The ground-state spin of Mn₆ as a closed ladder of 3 rungs with crossed diagonals

All 6 sites are Mn²⁺ (s = 5/2). H = Σ J Sᵢ·Sⱼ over 15 bonds (model values, cm⁻¹):
J = 6 on 1–5, 1–6, 2–4, 2–6, 3–4, 3–5
J = 2 on 1–2, 1–3, 2–3, 4–5, 4–6, 5–6
J = 1 on 1–4, 2–5, 3–6
Without diagonalizing, which total spin from 0 to 15 has the least energy E(S)? M is the total Sᶻ.

Bounds are rounded outwards (lower ones down, upper ones up). Differences and the percentage come from the printed bounds.

Lieb–Mattis fails on the loop 1–2–3–1, with its 3 antiferromagnetic bonds. A best collinear state turns 4, 5, 6 down and frustrates 1–2, 1–3, 2–3, 4–5, 4–6, 5–6, for an energy −318.75 + 2×75 = −168.75 and |M| = 0.

S(A) sums the spins on the sites A, and a ⊗ b → c gives the sizes of two spins and of their sum. In a coupled state Sᵢ acts as gᵢS(A) (projection theorem), with g = 1 at first. Joining A to B adds the energy K times the product S(A)·S(B), where K = Σ J gᵢgⱼ over the bonds between them:
  Align S(2,3) to 5: g = 1/2, inner bonds 2×6.25 = 12.5.
  Align S(5,6) to 5: g = 1/2, inner bonds 2×6.25 = 12.5.
  S(2,3) with S₄, 5 ⊗ 5/2 → 5/2: product (8.75 − 30 − 8.75)/2 = −15, K = 2×6×(1/2) = 6, energy −90; g scales by (30 − 15)/8.75 = 12/7 and −5/7.
  S₁ with S(2,3,4), 5/2 ⊗ 5/2 → 5: product (30 − 8.75 − 8.75)/2 = 6.25, K = 2×2×(6/7) + 1×(−5/7) = 19/7, energy 475/28; g scales by 1/2 and 1/2.
  S(1,2,3,4) with S(5,6), 5 ⊗ 5 → 0: product (0 − 30 − 30)/2 = −30, K = 2×6×(1/2)×(1/2) + 2×1×(3/7)×(1/2) + 2×6×(3/7)×(1/2) + 2×2×(−5/14)×(1/2) = 37/7, energy −1110/7.
So min E ≤ 2×12.5 − 90 + 475/28 − 1110/7 = −5785/28, with S = 0. A matrix-product state certifies E(0) ≤ −211.75. Any sector with a lower bound above that is out.

Split H − 23.5M into solvable pieces, whose minima add up to a lower bound. M′ is a piece's own M:
  2.5 S₁·S₅ − 5M′ is least at 5/2 ⊗ 5/2 → 1: 2.5×(−7.75) − 5×1 = −24.375; likewise S₁·S₆, S₂·S₄, S₂·S₆, S₃·S₄ and S₃·S₅
  0.5 S(1,2,6)² − 2.5M′ is least at spin 3/2: 0.5×3.75 − 2.5×(3/2) = −1.875; likewise S(1,3,5)², S(1,5,6)², S(2,3,4)², S(2,4,6)² and S(3,4,5)²
  0.25 S(1,2,4,6)² − 1.5M′ is least at spin 2: 0.25×6 − 1.5×2 = −1.5; likewise S(1,2,5,6)², S(1,3,4,5)², S(1,3,5,6)², S(2,3,4,5)² and S(2,3,4,6)²
Bonds in several pieces get their full J: 1 + 2×0.5 = 2 on 1–2; 2×0.5 = 1 on 1–4; 2.5 + 2×1 + 3×0.5 = 6 on 1–5 (and bonds equivalent by symmetry). The pieces' fields total 2×5 + 3×2.5 + 4×1.5 = 23.5 on every site. Subtract the squares' s(s+1) terms, 131.25. The sum is −6×24.375 − 6×1.875 − 6×1.5 − 131.25 = −297.75, so at M = S, E(S) ≥ −297.75 + 23.5S. That reaches −211.75 at S ≈ 3.66, and excludes S ≥ 4.

A moment bound minimizes ⟨H⟩ requiring only ⟨O†O⟩ ≥ 0 for spin polynomials O of a given degree (at degree 3, scalars and vectors on connected sites), and that S² acts as S(S+1) in the moments used. Optimality adds two facts about a sector's lowest state: ⟨[H, Sᵢ·Sⱼ×Sₖ]⟩ = 0, and ⟨[O, [H, O]]⟩ ≥ 0 for O = Σ c Sᵢ·Sⱼ. Certified bounds on E(S) (costs are for S = 0), with a dash where one wasn't run:
S | multiplets | degree 1 (3 moments, <0.1 s) ≥ | degree 2 (20, <0.1 s) ≥ | + optimality (20, <0.1 s) ≥ | + degree 3 (94, 2 s) ≥ | trial ≤
0 | 111 | −236.26 | −212.34 | −212.28 | −211.77 | −211.75
1 | 315 | −231.92 | −207.95 | −207.88 | −207.27 | −207.24
2 | 475 | −223.26 | −199.14 | – | – | –
3 | 575 | −210.26 | −185.88 | – | – | –
The spins not listed are already excluded.

Degree 1 removes S = 3; degree 2 removes S = 1 and 2. E(0) is enclosed to 0.02 cm⁻¹ (0.0094% of 211.75). So the ground state has S = 0, as the collinear state suggests. The lowest level of another spin lies between −207.27 + 211.75 = 4.48 and −207.24 + 211.77 = 4.53 cm⁻¹ higher.

Uncertified, symmetrized ⟨Sᵢ·Sⱼ⟩ at S = 0 in the last relaxation (trial state in brackets), for one bond of each symmetry class: 5.42 (5.42) on 1–2, −5.05 (−5.06) on 1–4, −7.27 (−7.27) on 1–5.